A few dressed operators in place of all of T1 and T2: 9 electrons in 6 orbitals of CCl at 1.59 Å

CCl, with its nuclei 1.59 Å apart along z. We keep 9 electrons in 6 localized ROHF/cc-pVDZ orbitals of the doublet, and freeze the other 14. Filled in the mean field: 1 = s(Cl), 2 = px(Cl), 3 = py(Cl), 4 = s(C). Half filled: 5 = px(C). Empty: 6 = py(C).

H = Σ h_pq E_pq + ½ Σ (pq|rs)(E_pq E_rs − δ_qr E_ps), where E_pq = a_p†a_q + b_p†b_q, and a and b annihilate up and down electrons. Our bounds are for this finite model, defined by these rounded integrals, with h_pq = h_qp, (pq|rs) = (qp|rs) = (rs|pq) and all others zero. All energies are in millihartree.
h11 = −4106, h22 = −3696, h33 = −3683, h44 = −3233, h55 = −3150, h66 = −3190, h14 = 41, h25 = 32, h36 = 87
(11|11) = 636, (11|22) = 500, (11|33) = 486, (11|44) = 224, (11|55) = 284, (11|66) = 288, (22|22) = 509, (22|33) = 450, (22|44) = 273, (22|55) = 333, (22|66) = 324, (33|33) = 496, (33|44) = 282, (33|55) = 326, (33|66) = 348, (44|44) = 621, (44|55) = 521, (44|66) = 539, (55|55) = 534, (55|66) = 497, (66|66) = 567
(12|12) = 88, (13|13) = 81, (14|14) = 2, (15|15) = 16, (16|16) = 17, (23|23) = 26, (24|24) = 6, (25|25) = 46, (26|26) = 5, (34|34) = 8, (35|35) = 5, (36|36) = 56, (45|45) = 93, (46|46) = 97, (56|56) = 26
(11|14) = 6, (11|25) = −82, (11|36) = −91, (22|14) = −6, (22|25) = −50, (22|36) = −50, (33|14) = −7, (33|25) = −33, (33|36) = −57, (44|14) = −8, (44|25) = 79, (44|36) = 87, (55|14) = −12, (55|25) = 70, (55|36) = 63, (66|14) = −12, (66|25) = 61, (66|36) = 78
(12|15) = −36, (12|24) = −1, (12|45) = 8, (13|16) = −36, (13|34) = −1, (13|46) = 8, (14|25) = −4, (14|36) = −3, (15|24) = −1, (15|45) = −8, (16|34) = −2, (16|46) = −9, (23|26) = −7, (23|35) = −5, (23|56) = 8, (24|45) = 21, (25|36) = 40, (26|35) = 5, (26|56) = 5, (34|46) = 26, (35|56) = 7

Can we bound the energy E of the lowest doublet to within 0.1 with a few well-chosen sums of cubic operators? The variational 2-RDM (two-electron reduced density matrix) lower bound, or bootstrap, is a semidefinite program. Its unknowns are the one- and two-body moments (expectation values), and it minimizes ⟨H⟩ under conditions that the true state meets. The moments that it finds, the minimizer, need not be those of any state. They can be taken real, and averaged over spin rotations and the changes of orbitals' signs that leave H unchanged. For an open shell, averaging over rotations makes the program smaller but the bound weaker. We start with the sum rules ⟨N⟩ = 9, ⟨E_pq N⟩ = 9⟨E_pq⟩ and ⟨S²⟩ = ¾, and with ⟨O†O⟩ ≥ 0 for every O that removes two electrons (the P condition), adds two (Q) or moves one (G). The three-index conditions T1 and T2 are large, so we impose them only on a few chosen operators, such as eigenvectors of their matrices at the current minimizer. Each can give a separate inequality, or a row of a small matrix, which covers their combinations too. At each step we try further conditions, shortlist them by their results, and from that list keep the cheapest that meets the target, or else the cheapest that gains at least nine tenths as much as the best.

For orbital 1, say, α1 = a1†a1, β1 = b1†b1, α1′ = 1 − α1, n1 = E11, m1 = 2 − n1, q1 = n1 − 1, S1 is its spin, and z1, s1 and d1 project on zero, single and double occupation. A configuration lists the number of electrons in each orbital. The upper bound comes from a trial state, here the lowest doublet eigenvector, at −19138.257. Its main configurations, with their weights rounded down, are 222210 97.2%, 222012 1.9%, 211221 0.28%, 220212 0.26%, 221211 0.14%, 212220 0.02%. Numbers are computed in floating point unless they are called proved. Proved bounds are rounded outwards. Unproved energies and gains can be off by 1 in their last digit, as we round them so that they add up. Working uses the printed numbers, an expectation value given without working uses the unrounded moments, and a 0 may be a small number rounded.

Step 1. P, Q and G give −19140.204, which leaves a gap of 1.947. We show a few of the moments, rounded, in units of 10⁻⁴. We mostly pick ones that differ a lot from the trial state's, or that a test below depends on.
moment | meaning | trial state | minimizer
m4 | holes in s(C) | 397 | 473
n6 | electrons in py(C) | 499 | 618
z4 | s(C) empty | 198 | 234
S4·S5 | spin correlation of s(C) and px(C) | 0 | 114
S5·S6 | spin correlation of px(C) and py(C) | 2 | −98
E63 | an electron from py(Cl) to py(C) | 304 | 328
E64² | a pair from s(C) to py(C) | −2772 | −3001
Against the trial state, the minimizer changes the terms of H that move no electrons by +1.65. Among the others, it saves most on moving a pair from s(C) to py(C) (−2.22).

Erdahl's T1 condition is ⟨O†O + OO†⟩ ≥ 0 for any sum O of products of three annihilators. The three-body terms cancel. T2 is like T1, but for products of a creator followed by two annihilators.
We count one eigenvector for each spin multiplet, and mark the quartets with a star. T1's lowest eigenvalues are −103, −17, −9.5, −7.7, 0.0. T2's lowest eigenvalues are −155, −104, −68, −56*, −31, −30, −15, −11, −11, −8.4*. The lowest eigenvector of T2 begins 0.81 a4†a5b4 − 0.41 a4†b5a4 + 0.40 b4†b5b4 − 0.05 a1†a5b4 − 0.05 a4†a5b1. These terms carry 99% of its weight, and on their own give ⟨O†O + OO†⟩ = −148.

To find the numbered tests, we scan thousands of simple three-index inequalities at the minimizer, and pick a few that it breaks, favouring short ones with a large estimated gain.

(1) This tests a diagonal element of T2 on s(C) and px(C), with u = b4†a4b5, writing (u,v) for ⟨u†v + vu†⟩.
(u,u) = ⟨α4β4′β5 + α4′β4β5′⟩ = ⟨½ m4 − z4 − ⅔ S4·S5⟩ = ½(473) − 234 − ⅔(114) = −73.5, which is impossible. The trial state gives 0.8.

T2′ extends T2 by letting each of its two squares add its own single annihilators, on any of the same orbitals, to O. Three sets in braces give the orbitals for each of O's three factors.
A condition's cost is its number of Lagrange multipliers: one for an equation or inequality, and r(r + 1)/2 for each spin block with r rows, which makes 2034 for P, Q and G. Its gain is the rise in the bound when we add it and solve again.
To search for good orbitals for a type of condition, we estimate the gains of many choices, solve with up to three of the most promising, and list the best. Other candidates may just take the orbitals of a numbered test. In all we solve with 11 conditions, and list 10.
condition | cost | gain
lowest T1 eigenvector | 1 | 0.888
lowest T2 eigenvector | 1 | 1.229
(1) alone | 1 | 1.221
5 lowest T1 eigenvectors as separate inequalities | 5 | 0.937
8 lowest T2 eigenvectors as separate inequalities | 8 | 1.314
5 lowest T1 eigenvectors as one matrix | 15 | 0.937
16 lowest T2 eigenvectors as separate inequalities | 16 | 1.330
8 lowest T2 eigenvectors as one matrix | 29 | 1.326
T1 on {3,5}{4,5,6}{4,5,6} | 130 | 0.913
T2′ on the commutators [H, a_p] | 171 | 0.000
We keep the lowest T2 eigenvector, and the gap falls to 0.718.

Step 2.
moment | meaning | trial state | minimizer
m3n6 | holes in py(Cl) times electrons in py(C) | 155 | 212
S3·S5 | spin correlation of py(Cl) and px(C) | −10 | −43
S5·S6 | spin correlation of px(C) and py(C) | 2 | 37
E63 | an electron from py(Cl) to py(C) | 304 | 355
E65² | a pair from px(C) to py(C) | −2 | −60

T1's lowest eigenvalues are −42, −15, −11, −6.1, −1.1, 0.0. T2's lowest eigenvalues are −88, −41, −34, −20, −20, −18*, −18, −17*, −11, −11. The lowest eigenvector of T2 begins 0.80 a6†b6a5 − 0.41 a6†a6b5 + 0.39 b6†b6b5 − 0.09 a3†a5b3 + 0.07 a3†b3a2. These terms carry 97% of its weight, and on their own give ⟨O†O + OO†⟩ = −35.

(2) This tests the amplitude for moving a pair from s(C) to py(C) with the T1 operators u = a3a6b6, v = a3a5b5 and w = a3a4b4.
(u,u) = ⟨α3α6β6 + α3′α6′β6′⟩ = ⟨½ m3 + d6 − ½ m3n6⟩ = ½(116) + 253 − ½(212) = 205
(v,v) = ⟨α3α5β5 + α3′α5′β5′⟩ = ⟨½ + ½ q5 − ½ s5 − ½ m3q5⟩ = 5000 + ½(21) − ½(9958) − ½(6) = 28.5
(w,w) = ⟨α3α4β4 + α3′α4′β4′⟩ = ⟨1 − ½ m3 − m4 + z4 + ½ m3m4⟩ = 10000 − ½(116) − 397 + 197 + ½(6) = 9745
(u,v) = ⟨a6†b6†b5a5⟩ = ⟨½ E65²⟩ = ½(−60) = −30
(u,w) = ⟨a6†b6†b4a4⟩ = ⟨½ E64²⟩ = ½(−2767) = −1383.5
(v,w) = ⟨a5†b5†b4a4⟩ = ⟨½ E54²⟩ = ½(6) = 3
For O = 7u + 5v + w, (O,O) = 49(205) + 25(28.5) + 9745 + 70(−30) + 14(−1383.5) + 10(3) = −936.5, which is impossible. The trial state gives 505.

Eigenvectors halfway to the trial state are taken at the mean of its moments and the minimizer's.
We solve with 10 conditions, and list 9.
condition | cost | gain
lowest T1 eigenvector | 1 | 0.017
6 lowest T1 eigenvectors as separate inequalities | 6 | 0.052
(2) with any coefficients | 6 | 0.029
8 lowest T2 eigenvectors as separate inequalities | 8 | 0.090
6 lowest T1 eigenvectors as one matrix | 21 | 0.053
8 lowest T2 eigenvectors as one matrix | 24 | 0.099
8 lowest T2 eigenvectors halfway to the trial state as one matrix | 24 | 0.100
8 lowest T2 eigenvectors in one matrix with those kept | 31 | 0.110
T2 on {4}†{1,4}{3,5} | 46 | 0.038
We keep the 8 lowest T2 eigenvectors halfway to the trial state as one matrix, and the gap falls to 0.618.

Step 3.
moment | meaning | trial state | minimizer
d6 | py(C) doubly occupied | 228 | 221
n6 | electrons in py(C) | 499 | 603
q5 | excess electrons in px(C) | 32 | −52
m3n6 | holes in py(Cl) times electrons in py(C) | 155 | 197
E63 | an electron from py(Cl) to py(C) | 304 | 334

T1's lowest eigenvalues are −27, −14, −11, −3.1, −2.5, −2.2, 0.0. T2's lowest eigenvalues are −33, −22, −21, −19, −17, −10, −7.7, −7.0, −6.4*, −5.4. The lowest eigenvector of T2 begins 0.61 a6†b5a5 − 0.31 a5†a5b3 + 0.30 a3†b5a2 − 0.30 b5†b5b3 + 0.27 a3†b5a5. These terms carry 72% of its weight, and on their own give ⟨O†O + OO†⟩ = 918, so the small terms are what makes it negative.

(3) This tests the amplitude for moving a pair from s(C) to py(C) with the T1 operators u = a3a6b6, v = a3a5b5 and w = a3a4b4.
(u,u) = ⟨α3α6β6 + α3′α6′β6′⟩ = ⟨½ m3 + d6 − ½ m3n6⟩ = ½(111) + 221 − ½(197) = 178
(v,v) = ⟨α3α5β5 + α3′α5′β5′⟩ = ⟨½ + ½ q5 − ½ s5 − ½ m3q5⟩ = 5000 + ½(−52) − ½(9929) − ½(12) = 3.5
(w,w) = ⟨α3α4β4 + α3′α4′β4′⟩ = ⟨1 − ½ m3 − m4 + z4 + ½ m3m4⟩ = 10000 − ½(111) − 400 + 199 + ½(5) = 9746
(u,v) = ⟨a6†b6†b5a5⟩ = ⟨½ E65²⟩ = ½(−4) = −2
(u,w) = ⟨a6†b6†b4a4⟩ = ⟨½ E64²⟩ = ½(−2743) = −1371.5
(v,w) = ⟨a5†b5†b4a4⟩ = ⟨½ E54²⟩ = ½(−27) = −13.5
For O = 14u + 3v + 2w, (O,O) = 196(178) + 9(3.5) + 4(9746) + 84(−2) + 56(−1371.5) + 12(−13.5) = −3230.5, which is impossible. The trial state gives 673.

We solve with 11 conditions, and list 9.
condition | cost | gain
lowest T1 eigenvector | 1 | 0.045
lowest T2 eigenvector | 1 | 0.013
(3) with any coefficients | 6 | 0.035
7 lowest T1 eigenvectors as separate inequalities | 7 | 0.045
8 lowest T2 eigenvectors as separate inequalities | 8 | 0.071
7 lowest T1 eigenvectors as one matrix | 28 | 0.081
8 lowest T2 eigenvectors as one matrix | 36 | 0.096
T2 on {4}†{1,4}{3,5,6} | 99 | 0.059
8 lowest T2 eigenvectors in one matrix with those kept | 123 | 0.148
We keep the 8 lowest T2 eigenvectors in one matrix with those kept, and the gap falls to 0.470.

Step 4.
moment | meaning | trial state | minimizer
m4 | holes in s(C) | 397 | 396
n6 | electrons in py(C) | 499 | 580
q5 | excess electrons in px(C) | 32 | −38
S4·S5 | spin correlation of s(C) and px(C) | 0 | 2
E63 | an electron from py(Cl) to py(C) | 304 | 312
Against the trial state, the minimizer changes the terms of H that move no electrons by +0.54. Among the others, it saves most on moving an electron from py(Cl) to py(C) (−0.41), then two electrons from px(Cl) and py(Cl) to px(C) and py(C) (−0.40), then an electron from px(Cl) to px(C) (−0.21).

T1's lowest eigenvalues are −13, −8.0, −7.0, −1.6, −1.0, 0.0. T2's lowest eigenvalues are −8.9, −6.5, −6.0*, −5.8, −4.7, −4.1, −3.6, −3.1, −2.3*, −2.2. The lowest eigenvector of T1 begins 0.96 b6a6b3 + 0.22 b5a5b3 + 0.13 b4a4b3 − 0.10 b6b5a5 − 0.04 b6b5a2. These terms carry over 99% of its weight, and on their own give ⟨O†O + OO†⟩ = −10.

(4) This tests the amplitude for moving an electron from s(Cl) to s(C) with the T2 operators u = b4†a4b5, v = b1†a4b5 and w = b4†a1b5.
(u,u) = ⟨α4β4′β5 + α4′β4β5′⟩ = ⟨½ m4 − z4 − ⅔ S4·S5⟩ = ½(396) − 197 − ⅔(2) ≈ −0.3, which is already impossible
(v,v) = ⟨β1′α4β5 + β1α4′β5′⟩ = ⟨¼ m1 + ¼ m4 − ¼ m1m4 + ¼ m1q5 − ¼ m4q5 + ⅓ S1·S4 − ⅓ S1·S5 − ⅓ S4·S5⟩ = ¼(2) + ¼(396) − ¼(2) + ¼(0) − ¼(5) + ⅓(−1) − ⅓(0) − ⅓(2) ≈ 97
(w,w) = ⟨α1β4′β5 + α1′β4β5′⟩ = ⟨¼ m1 + ¼ m4 − ¼ m1m4 − ¼ m1q5 + ¼ m4q5 + ⅓ S1·S4 − ⅓ S1·S5 − ⅓ S4·S5⟩ = ¼(2) + ¼(396) − ¼(2) − ¼(0) + ¼(5) + ⅓(−1) − ⅓(0) − ⅓(2) ≈ 99
(u,v) = ⟨b4†b1α4′ − b4†b1β5⟩ = ⟨−⅙ E41 + ½ m4E41 − ⅙ E41q5 + ⅙ E51E45⟩ = −⅙(26) + ½(24) − ⅙(0) + ⅙(−6) ≈ 6.7
(u,w) = ⟨−a4†a1 + a4†a1β4′ + a4†a1β5⟩ = ⟨−⅙ E41 + ½ m4E41 + ⅓ E41q5 + ⅙ E51E45⟩ = −⅙(26) + ½(24) + ⅓(0) + ⅙(−6) ≈ 6.7
(v,w) = ⟨−a4†b4†b1a1⟩ = ⟨−½ E41²⟩ = −½(18) = −9
For O = 15u − v − w, (O,O) = 225(−0.3) + 97 + 99 − 30(6.7) − 30(6.7) + 2(−9) = −291.5, which is impossible. The trial state gives 1.5.

We solve with 10 conditions, and list 9.
condition | cost | gain
lowest T1 eigenvector | 1 | 0.052
6 lowest T1 eigenvectors as separate inequalities | 6 | 0.053
(4) with any coefficients | 6 | 0.028
8 lowest T2 eigenvectors as separate inequalities | 8 | 0.095
T2 on {1,4}†{4}{5} | 13 | 0.023
6 lowest T1 eigenvectors as one matrix | 21 | 0.055
8 lowest T2 eigenvectors as one matrix | 29 | 0.121
8 lowest T2 eigenvectors halfway to the trial state as one matrix | 29 | 0.124
8 lowest T2 eigenvectors in one matrix with those kept | 259 | 0.138
We keep the 8 lowest T2 eigenvectors in one matrix with those kept, and the gap falls to 0.332.

Step 5. The unit is now 10⁻⁵.
moment | meaning | trial state | minimizer
n6 | electrons in py(C) | 4994 | 5848
q5 | excess electrons in px(C) | 322 | −460
S1·S5 | spin correlation of s(Cl) and px(C) | 0 | −6
E63 | an electron from py(Cl) to py(C) | 3040 | 2943
E52E63 | electrons from px(Cl) to px(C) and from py(Cl) to py(C) | −7316 | −7785

T1's lowest eigenvalues are −112, −95, −62, −33, −15, −0.4. T2's lowest eigenvalues are −37*, −31, −23, −20*, −18, −13, −11, −9.6, −8.8, −6.2. The lowest eigenvector of T1 begins 0.82 b6a6b3 + 0.56 b5a5b3 + 0.12 b4a4b3 + 0.04 b6b5a5 + 0.03 b6a5b2. These terms carry over 99% of its weight, and on their own give ⟨O†O + OO†⟩ = −96.

(5) This tests the amplitude for moving an electron from s(Cl) to s(C) with the T2 operators u = b1†a1a5, v = b1†a4a5 and w = b4†a1a5.
(u,u) = ⟨α1β1′α5 + α1′β1α5′⟩ = ⟨½ m1 − z1 + ⅔ S1·S5⟩ = 3.6
(v,v) = ⟨β1′α4α5 + β1α4′α5′⟩ = ⟨¼ m1 + ¼ m4 − ¼ m1m4 + ¼ m1q5 − ¼ m4q5 + ⅓ S1·S4 + ⅓ S1·S5 + ⅓ S4·S5⟩ = 990.7
(w,w) = ⟨α1β4′α5 + α1′β4α5′⟩ = ⟨¼ m1 + ¼ m4 − ¼ m1m4 − ¼ m1q5 + ¼ m4q5 + ⅓ S1·S4 + ⅓ S1·S5 + ⅓ S4·S5⟩ = 999.8
(u,v) = ⟨−a4†a1 + a4†a1β1′ + a4†a1α5⟩ = ⟨−⅓ E41 + ½ E41m1 + ⅙ E41q5 − ⅙ E51E45⟩ = −54.8
(u,w) = ⟨b4†b1α1′ − b4†b1α5⟩ = ⟨−⅓ E41 + ½ E41m1 − ⅓ E41q5 − ⅙ E51E45⟩ = −53.8
(v,w) = ⟨−a4†b4†b1a1⟩ = ⟨−½ E41²⟩ = −90.7
For O = 16u + v + w, (O,O) = 256(3.6) + 990.7 + 999.8 + 32(−54.8) + 32(−53.8) + 2(−90.7) = −744.5, which is impossible. The trial state gives 18.6.

condition | cost | gain
lowest T1 eigenvector | 1 | 0.024
(5) alone | 1 | 0.001
6 lowest T1 eigenvectors as separate inequalities | 6 | 0.024
8 lowest T2 eigenvectors as separate inequalities | 8 | 0.082
6 lowest T1 eigenvectors as one matrix | 21 | 0.027
8 lowest T2 eigenvectors as one matrix | 24 | 0.087
8 lowest T2 eigenvectors halfway to the trial state as one matrix | 24 | 0.065
T2 on {1,4}†{5}{1,4} | 46 | 0.003
8 lowest T2 eigenvectors in one matrix with those kept | 421 | 0.119
We keep the 8 lowest T2 eigenvectors in one matrix with those kept, and the gap falls to 0.213.

Step 6.
moment | meaning | trial state | minimizer
q5 | excess electrons in px(C) | 322 | −302
s5 | px(C) singly occupied | 99668 | 99193
E63 | an electron from py(Cl) to py(C) | 3040 | 3448
E65² | a pair from px(C) to py(C) | −22 | −227
E52E63 | electrons from px(Cl) to px(C) and from py(Cl) to py(C) | −7316 | −7573

T1's lowest eigenvalues are −91, −66, −58, −0.4. T2's lowest eigenvalues are −16, −10, −9.9*, −9.3*, −8.4, −7.8, −7.1*, −6.1, −5.5, −5.1. The lowest eigenvector of T1 begins 0.83 b6a6b3 + 0.54 b5a5b3 + 0.12 b4a4b3 − 0.04 b6b5a2 + 0.04 b6a5b2. These terms carry over 99% of its weight, and on their own give ⟨O†O + OO†⟩ = −75.

(6) This tests the amplitude for moving a pair from py(Cl) to py(C) with the T1 operators u = a4a6b6, v = a4a5b5 and w = a3b3a4.
(u,u) = ⟨α4α6β6 + α4′α6′β6′⟩ = ⟨½ m4 + d6 − ½ m4n6⟩ = 293
(v,v) = ⟨α4α5β5 + α4′α5′β5′⟩ = ⟨½ + ½ q5 − ½ s5 − ½ m4q5⟩ = 248
(w,w) = ⟨α3β3α4 + α3′β3′α4′⟩ = ⟨1 − m3 − ½ m4 + z3 + ½ m3m4⟩ = 97321
(u,v) = ⟨a6†b6†b5a5⟩ = ⟨½ E65²⟩ = −114
(u,w) = ⟨a6†b6†b3a3⟩ = ⟨½ E63²⟩ = −5158
(v,w) = ⟨a5†b5†b3a3⟩ = ⟨½ E53²⟩ = −30
For O = 19u + 8v + w, (O,O) = 361(293) + 64(248) + 97321 + 304(−114) + 38(−5158) + 16(−30) = −12174, which is impossible. The trial state gives 29601. Mixing in 12174/41775 ≈ 29% of the trial state would repair it, so alone it can close at most that much of the gap.

condition | cost | gain
lowest T1 eigenvector | 1 | 0.018
(6) alone | 1 | 0.005
2 lowest T1 eigenvectors halfway to the trial state as one matrix | 3 | 0.021
4 lowest T1 eigenvectors as separate inequalities | 4 | 0.018
8 lowest T2 eigenvectors as separate inequalities | 8 | 0.018
4 lowest T1 eigenvectors as one matrix | 10 | 0.018
16 lowest T2 eigenvectors as separate inequalities | 16 | 0.020
8 lowest T2 eigenvectors as one matrix | 21 | 0.020
T2 on {1,4}†{5}{1,4} | 46 | 0.002
8 lowest T2 eigenvectors in one matrix with those kept | 597 | 0.040
We keep the 8 lowest T2 eigenvectors in one matrix with those kept, and the gap falls to 0.173.

We stop here, at our limit of six steps.

These six additions cost 1425, and fall short of the target. Leaving out each addition in turn would lose 0.000, 0.000, 0.000, 0.000, 0.000 and 0.040. For comparison, P, Q and G would leave 0.886 with all of T1 at a cost of 2695, or 0.020 with all of T2′ at a cost of 30201.

For the member of the multiplet with Sz = S, which S₊ annihilates, instead of the average over rotations, P, Q and G alone would cost 5772 and leave an energy gap of 0.033.

For the conditions that we kept, the Lagrange multipliers write H as a constant plus terms with nonnegative expectation values (a sum-of-squares certificate, too long to print). Rounding them and the trial state, checking in exact arithmetic and rounding the result outwards proves −19138.430 ≤ E ≤ −19138.257.
Evaluating the certificate in the trial state shows where the remaining gap is, rounded so as to add up: 0.023 in P, 0.014 in Q, 0.004 in G and 0.132 in step 6's addition. The other conditions have under 0.001 each.